Bounding an observable with 2-RDM conditions: 6 electrons in 6 orbitals of the cation [CH2+][SiH]=CN with its C1–Si–C3–N dihedral at 110°

The cation C₂H₆NSi⁺ (SMILES [CH2+][SiH]=CN, with its heavy atoms numbered from the left), turned about its Si–C3 bond so that the dihedral C1–Si–C3–N is 110° (from 180°). Bond lengths in Å: C1–Si 1.76; Si–C3 1.88; C3–N 1.30. We keep 6 electrons in 6 delocalized RHF/6-31G* orbitals, named by their main parts, and freeze the other 32. Filled in the mean field: 1 = σ(Si–C3), 2 = π(C3–N), 3 = π(C1–Si). Empty: 4 = π*(C3–N) − π*(C1–Si), 5 = π*(C3–N) + π*(C1–Si), 6 = σ*(Si–C3).

H = Σ h_pq E_pq + ½ Σ (pq|rs)(E_pq E_rs − δ_qr E_ps), where E_pq = a_p†a_q + b_p†b_q, and a and b annihilate up and down electrons. Our bounds are for this finite model, defined by these rounded integrals, with h_pq = h_qp, (pq|rs) = (qp|rs) = (rs|pq) and all others zero. Repulsion integrals under 8 were replaced by their mean field. All energies are in millihartree.
h11 = −2722, h22 = −2298, h33 = −1687, h44 = −1979, h55 = −1655, h66 = −1680, h16 = 149, h23 = 12, h24 = −108, h25 = −66, h34 = −96, h35 = 42, h45 = −277
(11|11) = 653, (11|22) = 340, (11|33) = 257, (11|44) = 408, (11|55) = 320, (11|66) = 446, (22|22) = 545, (22|33) = 169, (22|44) = 393, (22|55) = 248, (22|66) = 255, (33|33) = 360, (33|44) = 242, (33|55) = 317, (33|66) = 281, (44|44) = 400, (44|55) = 304, (44|66) = 316, (55|55) = 324, (55|66) = 304, (66|66) = 397
(12|12) = 11, (14|14) = 32, (15|15) = 14, (16|16) = 86, (24|24) = 96, (25|25) = 32, (34|34) = 37, (35|35) = 79, (36|36) = 10, (45|45) = 108, (46|46) = 12, (56|56) = 13
(11|16) = −85, (11|24) = 82, (11|25) = 47, (11|34) = 38, (11|35) = −37, (11|45) = 90, (22|16) = −59, (22|23) = −21, (22|24) = −73, (22|25) = −36, (22|34) = 34, (22|45) = 133, (33|16) = 27, (33|23) = 9, (33|24) = 18, (33|25) = 9, (33|34) = −36, (33|35) = 33, (33|45) = −75, (44|16) = −67, (44|24) = 27, (44|25) = 19, (44|34) = 11, (44|35) = 9, (44|45) = 89, (55|24) = 25, (55|25) = 15, (55|34) = −17, (55|35) = 21, (55|45) = −20, (66|16) = −21, (66|24) = 52, (66|25) = 28, (66|34) = 23, (66|35) = −37, (66|45) = 22
(12|14) = 18, (12|15) = 9, (12|46) = −8, (14|15) = 13, (14|46) = −13, (14|56) = −14, (15|46) = −11, (16|24) = −26, (16|25) = −18, (16|35) = −12, (16|45) = −58, (23|24) = 12, (24|25) = 54, (34|35) = −50, (34|45) = 36, (35|45) = −27, (36|56) = −8

We want two-sided bounds on A = E53, the one-electron density matrix element between π(C1–Si) and orbital 5, in the lowest singlet. Which conditions matter for it? The variational 2-RDM (two-electron reduced density matrix) lower bound, or bootstrap, is a semidefinite program. Its unknowns are the one- and two-body moments (expectation values), and it minimizes ⟨H⟩ under conditions that the true state meets. The moments that it finds, the minimizer, need not be those of any state. They can be taken real, and averaged over spin rotations and the changes of orbitals' signs that leave H unchanged. We start with the sum rules ⟨N⟩ = 6, ⟨E_pq N⟩ = 6⟨E_pq⟩ and ⟨S²⟩ = 0, and with ⟨O†O⟩ ≥ 0 for every O that removes two electrons (the P condition), adds two (Q) or moves one (G). To bound A, we minimize ⟨A⟩ or ⟨−A⟩ instead, with the ceiling ⟨H⟩ ≤ −8870.27, which is just above the energy of the trial state. At each step we try further conditions, going on to larger ones, up to a limit, if none gains much. We shortlist them by their results, and from that list keep the cheapest that narrows the range at least nine tenths as much as the best. Tables also give the gain in the energy bound.

For orbital 1, say, α1 = a1†a1, β1 = b1†b1, α1′ = 1 − α1, n1 = E11, m1 = 2 − n1, S1 is its spin, and z1, s1 and d1 project on zero, single and double occupation. A configuration lists the number of electrons in each orbital. We compare with a trial state, here the lowest singlet eigenvector, at −8870.280. Its main configurations, with their weights rounded down, are 222000 91.1%, 220110 2.5%, 220020 2.5%, 202200 1.2%, 202110 0.71%, 220200 0.70%. Numbers are computed in floating point unless they are called proved. Proved bounds are rounded outwards. Unproved energies and gains can be off by 1 in their last digit, as we round them so that they add up. Working uses the printed numbers, an expectation value given without working uses the unrounded moments, and a 0 may be a small number rounded.

The trial state has ⟨A⟩ = 0.0065. Adding λA to H, made Hermitian, would change its energy by λ⟨A⟩ − ½χλ² to second order, with χ = 2.15 per hartree. So actual states with a small extra energy g can shift ⟨A⟩ by about √(2χg). P, Q and G bound the energy by −8872.494, which is g = 2.224 below the ceiling, and that suggests a range of ±0.0978. Diagonalizing H + λA for all λ shows that actual singlet states within that g shift it by −0.0971 and +0.0986 at most.

Step 1. The range is −0.0916 to 0.1120, a width of 0.2036. We always look at the end that is further from the trial state's value. Here that is the upper end, the minimizer of ⟨−A⟩. We show a few of the moments, rounded, in units of 10⁻⁴. We mostly pick ones that differ a lot from the trial state's, or that A or a test below depends on.
moment | meaning | trial state | minimizer
z1 | σ(Si–C3) empty | 38 | 56
m1m3 | holes in σ(Si–C3) times holes in π(C1–Si) | 15 | 167
S1·S6 | spin correlation of σ(Si–C3) and σ*(Si–C3) | −19 | −22
S3·S5 | spin correlation of π(C1–Si) and orbital 5 | −2 | −64
E53 | an electron from π(C1–Si) to orbital 5 | 65 | 1120
E43² | a pair from π(C1–Si) to orbital 4 | −1639 | −2048
E53n5 | an electron from π(C1–Si) to orbital 5, times electrons in orbital 5 | −7 | −188
Against the trial state, the minimizer changes the terms of H that move no electrons by +5.81. Among the others, it saves most on moving a pair from π(C1–Si) to orbital 4 (−1.51), then a pair from σ(Si–C3) to σ*(Si–C3) (−1.28), then two electrons from π(C1–Si) and orbital 5 to orbital 4 (−1.00).
With K = n4 + n5 + n6 electrons excited, ⟨K(K − 1)⟩/⟨K⟩ would be 1 for double excitations alone. It is 1.07 in the trial state and 1.32 in the minimizer, whose excitations come in larger bunches.

In the first two steps we search separately for broken equations ⟨[H, E_pq]⟩ = 0, and may reserve a numbered test for one of them, even if other kinds of test promise more. To find the other numbered tests, we scan thousands of simple inequalities at the minimizer, and pick a few that it breaks, favouring short ones with a large estimated gain. For contrast, we sometimes add one that it meets.

(1) An eigenstate's energy doesn't change to first order when orbital 5 is rotated into π(C1–Si), so ⟨[H, E35]⟩ = 0. We write out the commutator's largest terms, with the moments as plain numbers, and add the others last.
⟨[H, E35]⟩ = ⟨−385 E53 − 36 E43² + 34 m3 − 66 z3 + 12 E53² + 73 E43 + 151 E53n5 + …⟩ = −385(0.112) − 36(−0.2048) + 34(0.1298) − 66(0.0595) + 12(−0.2892) + 73(0.047) + 151(−0.0188) + (−0.59) ≈ −38.73, which is impossible.

(2) X = β1′ + α6 − α1′ takes integer values, so X(X − 1) ≥ 0.
⟨½X(X − 1)⟩ = ⟨α1′ − α1′β1′ − α1′α6 + β1′α6⟩ = 67 − 56 − 66 + 52 = −3, which is impossible. The trial state gives 0.2.

(3) W = 2 S1·S6 + S1·S2 vanishes unless σ(Si–C3) has an unpaired electron. If only orbital 6 has one too, W ≥ −3/2, and if only 2 has, W ≥ −¾. If both have, W is ¾ in the quartet and −¾ ± ½√3 in the doublets. So, rounding down, W ≥ −(13/8) s1.
⟨(13/8) s1 + 2 S1·S6 + S1·S2⟩ = (13/8)(23) + 2(−22) + (−7) ≈ −13.6, which is impossible. The trial state gives 1.5.

(4) An orbital that is empty or doubly occupied acts as a spin ½ (Anderson's pseudospin), which adding a pair flips. W = ¼[(n4 − 1)(n5 − 1) + (E45² + E54²)] is a product of the pseudospins of orbitals 4 and 5. It is ¼ or −¾ if neither is singly occupied, and otherwise 0. So W ≤ ¼(1 − s5).
⟨¼(1 − s5) − W⟩ = ⟨¼ n4 + ½ d5 − ¼ n4n5 − ½ E54²⟩ = ¼(885) + ½(260) − ¼(488) − ½(380) ≈ 39, so it holds. The trial state gives 69.

Erdahl's T1 condition is ⟨O†O + OO†⟩ ≥ 0 for any sum O of products of three annihilators. The three-body terms cancel. T2 is like T1, but for products of a creator followed by two annihilators. Braces limit O to some orbitals. Three sets in braces give the orbitals for each of O's three factors. We can ask that a few orbitals have a positive reduced density matrix, with only the electron numbers and spins that the other orbitals can complete. Its higher moments are new unknowns, shared with any other condition on those orbitals. The Brillouin conditions are ⟨[H, E_pq]⟩ = 0, which holds in any eigenstate.
A condition's cost is its number of Lagrange multipliers: one for an equation or inequality, and r(r + 1)/2 for each spin block with r rows, which makes 2034 for P, Q and G.
To search for good orbitals for a type of condition, we estimate the gains of many choices for the end that we look at, solve with up to three of the most promising, and list the best for that end. Other candidates may just take the orbitals of a numbered test. In all we solve with 19 conditions, and list 10. From a long list like this one we also drop some at random, but never the best of all for that end.
condition | cost | energy gain | least ⟨A⟩ | greatest ⟨A⟩ | width
(3) alone | 1 | 0.051 | −0.0906 | 0.1105 | 0.2011
(1) alone | 1 | 0.000 | −0.0371 | 0.0564 | 0.0935
(2) alone | 1 | 0.018 | −0.0914 | 0.1107 | 0.2021
density matrix of {1,6} | 15 | 0.055 | −0.0906 | 0.1105 | 0.2011
Brillouin conditions | 15 | 0.000 | −0.0287 | 0.0435 | 0.0722
density matrix of {4,5} | 15 | 0.000 | −0.0916 | 0.1120 | 0.2036
T1 on {1}{3,6}{1,4,5,6} | 106 | 0.181 | −0.0841 | 0.1046 | 0.1887
(3) for every choice of orbitals | 120 | 0.062 | −0.0906 | 0.1101 | 0.2007
T1 on {1,4,5,6} | 220 | 0.567 | −0.0772 | 0.0978 | 0.1750
T2 on {1,2,4,5}†{6}{1,2,4,6} | 484 | 0.646 | −0.0743 | 0.0956 | 0.1699
The Brillouin conditions close 0% of the energy gap, but 65% of the range. We keep the Brillouin conditions.

Step 2. We look at the upper end, the minimizer of ⟨−A⟩.
moment | meaning | trial state | minimizer
z1 | σ(Si–C3) empty | 38 | 60
m1m3 | holes in σ(Si–C3) times holes in π(C1–Si) | 15 | 233
m3n4 | holes in π(C1–Si) times electrons in orbital 4 | 851 | 1382
E53 | an electron from π(C1–Si) to orbital 5 | 65 | 435
E43² | a pair from π(C1–Si) to orbital 4 | −1639 | −2401
⟨K(K − 1)⟩/⟨K⟩ is 1.52, against 1.07 in the trial state.

(5) W = 3 S1·S6 + S1·S3 vanishes unless σ(Si–C3) has an unpaired electron. If only orbital 6 has one too, W ≥ −9/4, and if only 3 has, W ≥ −¾. If both have, W is 1 in the quartet and −1 ± ½√7 in the doublets. So, rounding down, W ≥ −(19/8) s1.
⟨(19/8) s1 + 3 S1·S6 + S1·S3⟩ = (19/8)(45) + 3(−42) + (−8) ≈ −27.1, which is impossible. The trial state gives 4.1.

(6) X = α2′ + α3′ − α4 takes integer values, so X(X − 1) ≥ 0.
⟨½X(X − 1)⟩ = ⟨α4 + α2′α3′ − α2′α4 − α3′α4⟩ = 493 + 57 − 219 − 351 = −20, which is impossible. The trial state gives 7.2.

Doublet or quartet limits O to that spin.
We solve with 14 conditions, and list 8.
condition | cost | energy gain | least ⟨A⟩ | greatest ⟨A⟩ | width
(6) alone | 1 | 0.000 | −0.0287 | 0.0428 | 0.0715
(6) for every choice of orbitals | 20 | 0.066 | −0.0276 | 0.0427 | 0.0703
density matrix of {1,2,6} | 105 | 0.812 | −0.0210 | 0.0370 | 0.0580
density matrix of {1,3,6} | 105 | 0.336 | −0.0242 | 0.0407 | 0.0649
(5) for every choice of orbitals | 120 | 0.063 | −0.0283 | 0.0424 | 0.0707
quartet T2 on {1,2,3,4,5}†{1,6}{4,6} | 120 | 0.365 | −0.0253 | 0.0382 | 0.0635
quartet T2 on {1,3,4,6} | 300 | 0.147 | −0.0260 | 0.0381 | 0.0641
T1 on {1,2,6}{2,4,6}{1,4,5,6} | 650 | 1.103 | −0.0177 | 0.0338 | 0.0515
We keep T1 on {1,2,6}{2,4,6}{1,4,5,6}.

Step 3. We look at the upper end, the minimizer of ⟨−A⟩.
moment | meaning | trial state | minimizer
z1 | σ(Si–C3) empty | 38 | 48
m1n4 | holes in σ(Si–C3) times electrons in orbital 4 | 53 | 158
m2m3 | holes in π(C3–N) times holes in π(C1–Si) | 53 | 331
E53 | an electron from π(C1–Si) to orbital 5 | 65 | 338
E43² | a pair from π(C1–Si) to orbital 4 | −1639 | −2165
⟨K(K − 1)⟩/⟨K⟩ is 1.47, against 1.07 in the trial state.

(7) W = 3 S1·S6 − S1·S4 vanishes unless σ(Si–C3) has an unpaired electron. If only orbital 6 has one too, W ≥ −9/4, and if only 4 has, W ≥ −¼. If both have, W is ½ in the quartet and −½ ± ½√13 in the doublets. So, rounding down, W ≥ −(19/8) s1.
⟨(19/8) s1 + 3 S1·S6 − S1·S4⟩ = (19/8)(39) + 3(−33) − 7 ≈ −13.4, which is impossible. The trial state gives 2.6.

(8) This tests the amplitude for moving two electrons from σ(Si–C3) and orbital 4 to π(C1–Si) and σ*(Si–C3) with the T1 operators u = a1b4a6, v = b1a4a6 and w = a3a6b6, writing (u,v) for ⟨u†v + vu†⟩.
(u,u) = ⟨α1β4α6 + α1′β4′α6′⟩ = ⟨α1′ − α1′β4 − α1′α6 + β4α6⟩ = 67 − 42 − 60 + 37 = 2
(v,v) = ⟨β1α4α6 + β1′α4′α6′⟩ = ⟨β1′ − β1′α4 − β1′α6 + α4α6⟩ = 67 − 42 − 38 + 31 = 18
(w,w) = ⟨α3α6β6 + α3′α6′β6′⟩ = ⟨α3′ − α3′α6 − α3′β6 + α6β6⟩ = 659 − 34 − 36 + 39 = 628
(u,v) = ⟨−a1†b4†b1a4⟩ = 5
(u,w) = ⟨−a3†b6†b4a1⟩ = −41
(v,w) = ⟨a3†b6†b1a4⟩ = 14
For O = 16u − 4v + w, (O,O) = 256(2) + 16(18) + 628 − 128(5) + 32(−41) − 8(14) = −636, which is impossible. The trial state gives 1207.

T2′ extends T2 by letting each of its two squares add its own single annihilators, on any of the same orbitals, to O. The stability condition is ⟨[O†, [H, O]]⟩ ≥ 0 for every combination O of the E_pq, which keeps N and S and so can't lower the energy.
We solve with 14 conditions, and list 8.
condition | cost | energy gain | least ⟨A⟩ | greatest ⟨A⟩ | width
density matrix of {1,4,6} | 105 | 0.020 | −0.0174 | 0.0329 | 0.0503
(7) for every choice of orbitals | 120 | 0.006 | −0.0177 | 0.0333 | 0.0510
T1 on {1,3,4,6} | 220 | 0.000 | −0.0172 | 0.0330 | 0.0502
T2 on {3,4,5}†{3,4}{3,5} | 276 | 0.161 | −0.0156 | 0.0304 | 0.0460
quartet T2 on {2,3,4,5} | 300 | 0.287 | −0.0141 | 0.0285 | 0.0426
density matrices of {1,2,6}, {1,4,6}, {2,3,4} and {3,4,5} | 420 | 0.267 | −0.0122 | 0.0283 | 0.0405
T2′ on {3,4,5} | 606 | 0.177 | −0.0137 | 0.0302 | 0.0439
stability condition | 666 | 0.000 | −0.0177 | 0.0338 | 0.0515
We keep the density matrices of {1,2,6}, {1,4,6}, {2,3,4} and {3,4,5}.

Step 4. We look at the upper end, the minimizer of ⟨−A⟩.
moment | meaning | trial state | minimizer
n4 | electrons in orbital 4 | 794 | 921
m1m3 | holes in σ(Si–C3) times holes in π(C1–Si) | 15 | 125
S1·S6 | spin correlation of σ(Si–C3) and σ*(Si–C3) | −19 | −33
E53 | an electron from π(C1–Si) to orbital 5 | 65 | 283
E43² | a pair from π(C1–Si) to orbital 4 | −1639 | −2091

(9) This tests the amplitude for moving two electrons from σ(Si–C3) and orbital 4 to π(C1–Si) and σ*(Si–C3) with the T2 operators u = b6†a1a6 and v = b4†a3a6.
(u,u) = ⟨α1α6β6′ + α1′α6′β6⟩ = ⟨α6 − α1′α6 + α1′β6 − α6β6⟩ = 59 − 58 + 36 − 37 = 0
(v,v) = ⟨α3β4′α6 + α3′β4α6′⟩ = ⟨α6 + α3′β4 − α3′α6 − β4α6⟩ = 59 + 264 − 25 − 26 = 272
(u,v) = ⟨−a3†b6†b4a1⟩ = −35
For O = 11u + v, (O,O) = 121(0) + 272 + 22(−35) = −498, which is impossible. The trial state gives 269.

A triangle inequality says that the probabilities of an occupation pattern on three spin orbitals and of its opposite have a nonnegative sum.
We solve with 20 conditions, and list 10.
condition | cost | energy gain | least ⟨A⟩ | greatest ⟨A⟩ | width
T2 on {4,6}†{6}{1,3} | 46 | 0.000 | −0.0122 | 0.0278 | 0.0400
T2 on {1,3,6} | 423 | 0.009 | −0.0121 | 0.0282 | 0.0403
all triangle inequalities | 440 | 0.000 | −0.0121 | 0.0283 | 0.0404
T1 on {2}{1,2,3,4,5}{1,3,4,5,6} | 490 | 0.134 | −0.0093 | 0.0248 | 0.0341
density matrix of {1,3,4,6} | 860 | 0.101 | −0.0099 | 0.0258 | 0.0357
T1 on {1,3,4,5,6} | 875 | 0.144 | −0.0086 | 0.0248 | 0.0334
T2 on {1,3,6}†{4,5}{1,2,3,4,5} | 1407 | 0.020 | −0.0112 | 0.0269 | 0.0381
T2 on {1,3,4,6} | 2380 | 0.025 | −0.0113 | 0.0267 | 0.0380
all of T1 | 2695 | 0.354 | −0.0053 | 0.0209 | 0.0262
T2′ on {1,3,5,6}†{1,3}{3,4,5,6} | 2891 | 0.038 | −0.0110 | 0.0265 | 0.0375
We keep all of T1.

Step 5. We look at the upper end, the minimizer of ⟨−A⟩.
moment | meaning | trial state | minimizer
n4 | electrons in orbital 4 | 794 | 890
m3n4 | holes in π(C1–Si) times electrons in orbital 4 | 851 | 1021
E53 | an electron from π(C1–Si) to orbital 5 | 65 | 209
E54 | an electron from orbital 4 to orbital 5 | −353 | −385
E43² | a pair from π(C1–Si) to orbital 4 | −1639 | −1918

We solve with 13 conditions, and list 8.
condition | cost | energy gain | least ⟨A⟩ | greatest ⟨A⟩ | width
quartet T1 | 210 | 0.000 | −0.0053 | 0.0209 | 0.0262
quartet T2 on {1,2,4}†{1,3,4,6}{2,3,4,6} | 465 | 0.003 | −0.0052 | 0.0206 | 0.0258
stability condition | 666 | 0.000 | −0.0053 | 0.0209 | 0.0262
T2′ on {1,2,3,5}†{1}{3,4,6} | 744 | 0.001 | −0.0052 | 0.0206 | 0.0258
T2′ on {2,3,4,5} | 2928 | 0.058 | −0.0045 | 0.0197 | 0.0242
quartet T2 | 4095 | 0.019 | −0.0048 | 0.0201 | 0.0249
T2′ on {1,2,4,5,6} | 10455 | 0.132 | −0.0034 | 0.0189 | 0.0223
T2 on {1,2,3,4,6}†{1,2,4,6}{1,2,3,4,5,6} | 15365 | 0.086 | −0.0042 | 0.0194 | 0.0236
We keep T2′ on {1,2,4,5,6}.

Step 6. We look at the upper end, the minimizer of ⟨−A⟩.
moment | meaning | trial state | minimizer
n4 | electrons in orbital 4 | 794 | 873
m3n4 | holes in π(C1–Si) times electrons in orbital 4 | 851 | 992
E53 | an electron from π(C1–Si) to orbital 5 | 65 | 189
E54 | an electron from orbital 4 to orbital 5 | −353 | −387
E43² | a pair from π(C1–Si) to orbital 4 | −1639 | −1892

We solve with 7 conditions, and list 5.
condition | cost | energy gain | least ⟨A⟩ | greatest ⟨A⟩ | width
all triangle inequalities | 440 | 0.000 | −0.0034 | 0.0189 | 0.0223
density matrix of {2,3,4,5} | 860 | 0.127 | −0.0013 | 0.0165 | 0.0178
T2′ on {2,4,5}†{3,5}{2,3,4,5} | 1110 | 0.025 | −0.0030 | 0.0186 | 0.0216
T2 on {2,3,4,5} | 2380 | 0.037 | −0.0030 | 0.0182 | 0.0212
T2 on {1,3,4,5,6} | 9150 | 0.016 | −0.0031 | 0.0184 | 0.0215
We keep the density matrix of {2,3,4,5}.

For comparison, we add whole conditions to P, Q and G in place of ours.
condition | cost | energy gap | width | width with the Brillouin conditions too
all of T1 | 2695 | 0.522 | 0.0963 | 0.0277
all of T2′ | 30201 | 0.037 | 0.0285 | 0.0075

For the conditions that we kept, the Lagrange multipliers write A and −A as constants plus terms with nonnegative expectation values (sum-of-squares certificates, too long to print). Rounding them and the trial state, checking in exact arithmetic and rounding the result outwards proves −0.0014 ≤ ⟨A⟩ ≤ 0.0166.